Cutting a nine-site piece of the triangular lattice into fragments: lower bounds in the Hubbard model

The sites, with one orbital each, lie on a triangular grid:

 1   2   3
   4   5   6   7
 8           9

The 13 nearest-neighbour bonds are 1–2–3, 4–5–6–7, 1–4, 2–4, 2–5, 3–5, 3–6, 4–8, 6–9 and 7–9. The Hamiltonian is H = −Σ tᵢⱼhᵢⱼ + U Σ nᵢ↑nᵢ↓, where hᵢⱼ = Σσ (c†ᵢσ cⱼσ + h.c.) hops along a bond. The hopping tᵢⱼ is 0.5 on 4–5, and 1 on the other bonds, with U = 4.

We bound E₀, the lowest energy of this finite lattice model with nine electrons, using interacting pieces of at most five sites.

Bounds are rounded outwards (lower ones down, upper ones up, after a tiny safety margin that can shift even round values), unless marked “about”. Gaps and percentages come from the printed numbers.

From above, the best determinant found gives −4.392 and a Lanczos vector of spin 1/2 over 15,876 determinants gives E₀ ≤ −5.411, with a hopping energy of −9.29. For a lower bound, put xᵢ = nᵢ − 1 and qᵢ = xᵢ²/2. Since Σxᵢ = 0, the on-site terms equal 4Σqᵢ, and any multiple μΣxᵢ can be subtracted. If H is cut into pieces, E₀ is at least the sum of their lowest eigenvalues, each taken over all electron numbers N and spins S (Anderson's bound).

Start with the bonds. Each term is shared equally among those of the 13 pieces that contain it. Here μ = 0. Like pieces share a row.

piece | how many | N, S | energy ≥
−h₁₂ + 2q₁ + q₂ | 4 | 2, 0 | −1.38601
−h₂₃ + q₂ + (4/3)q₃ | 3 | 2, 0 | −1.50001
−h₂₄ + q₂ + q₄ | 3 | 2, 0 | −1.56156
−(1/2)h₄₅ + q₄ + q₅ | 1 | 2, 0 | −0.61804
−h₄₈ + q₄ + 4q₈ | 1 | 2, 0 | −1.10850
−h₇₉ + 2(q₇ + q₉) | 1 | 2, 0 | −1.23607

So E₀ ≥ −4×1.38601 − 3×1.50001 − 3×1.56156 − 0.61804 − 1.10850 − 1.23607 = −17.69136. The pieces' ground states disagree: ⟨q₄⟩ is 0.117 in {4, 8} but 0.189 in {2, 4} (the symmetry-averaged trial state has 0.114). Moving a little of a term to the piece where it contributes the higher energy raises the sum.

The next table tunes the shares, then adds a free-electron piece that spans the whole graph (its minimum is −Σ|one-electron levels|), and then lets overlapping pieces trade terms Sᵢ·Sⱼ, xᵢxⱼ and longer hops that cancel in the sum. Each entry has its own tuned μ. A piece that lies inside a larger one is dropped.

pieces | how many | sites in each | equal | tuned | free piece | trades | gap/hopping energy | seconds
bonds | 13 | 2 | −17.692 | −17.571 | −10.093 | −10.093 | 50% | 1.1
stars (a site and its neighbours) | 4 | 5 | −6.807 | −5.973 | −5.973 | −5.871 | 5.0% | 2.7
connected triples | 20 | 3 | −11.079 | −7.927 | −7.465 | −7.355 | 21% | 3.8
connected sets of four | 28 | 4 | −10.664 | −6.368 | −6.368 | −6.235 | 8.9% | 16

For the stars, the three steps remove 60%, 0% and 7% of the equal shares' gap. Without the free piece, the tuned bonds do worse than simply dropping U, which gives about −12.01.

Here is a whole certificate on the stars, with the shares from the column “tuned” rounded. Here μ = 0.42. A piece's slack is its mean in the trial state less its bound.

piece | copies | N, S | energy ≥ | slack
−0.77h₁₂ − 0.28h₁₄ − 0.36h₂₃ − 0.39h₂₄ − 0.32h₂₅ − 0.03h₃₅ − 0.11h₄₅ + 2.6q₁ + 2.93q₂ + 0.34q₃ + 0.31q₄ + 0.33q₅ − 0.22x₁ − 0.24x₂ + 0.05x₃ − 0.12x₄ − 0.06x₅ | 1 | 5, 1/2 | −1.063 | 0.142
−0.23h₁₂ − 0.72h₁₄ − 0.55h₂₄ − 0.07h₂₅ − 0.3h₄₅ − h₄₈ + 1.4q₁ + 0.45q₂ + 3.64q₄ + 0.06q₅ + 4q₈ − 0.2x₁ − 0.08x₂ − 0.3x₄ − 0.01x₅ − 0.42x₈ | 1 | 5, 1/2 | −1.478 | 0.069
−0.64h₂₃ − 0.06h₂₄ − 0.61h₂₅ − 0.92h₃₅ − 0.83h₃₆ − 0.09h₄₅ − 0.79h₅₆ + 0.62q₂ + 3.52q₃ + 0.05q₄ + 3.36q₅ + 1.33q₆ − 0.1x₂ − 0.46x₃ − 0.35x₅ − 0.16x₆ | 1 | 4, 0 | −1.875 | 0.271
−0.05h₃₅ − 0.17h₃₆ − 0.21h₅₆ − (h₆₇ + h₆₉ + h₇₉) + 0.14q₃ + 0.25q₅ + 2.67q₆ + 4(q₇ + q₉) − 0.01x₃ − 0.26x₆ − 0.42(x₇ + x₉) | 1 | 5, 1/2 | −1.566 | 0.088

So E₀ ≥ −1.063 − 1.478 − 1.875 − 1.566 = −5.982. The slacks add up to 0.570, which is this certificate's gap up to rounding, and 48% of that lies in the piece on {2, 3, 4, 5, 6}. The best entry in the table of all the cuts gives −5.871 ≤ E₀ ≤ −5.411.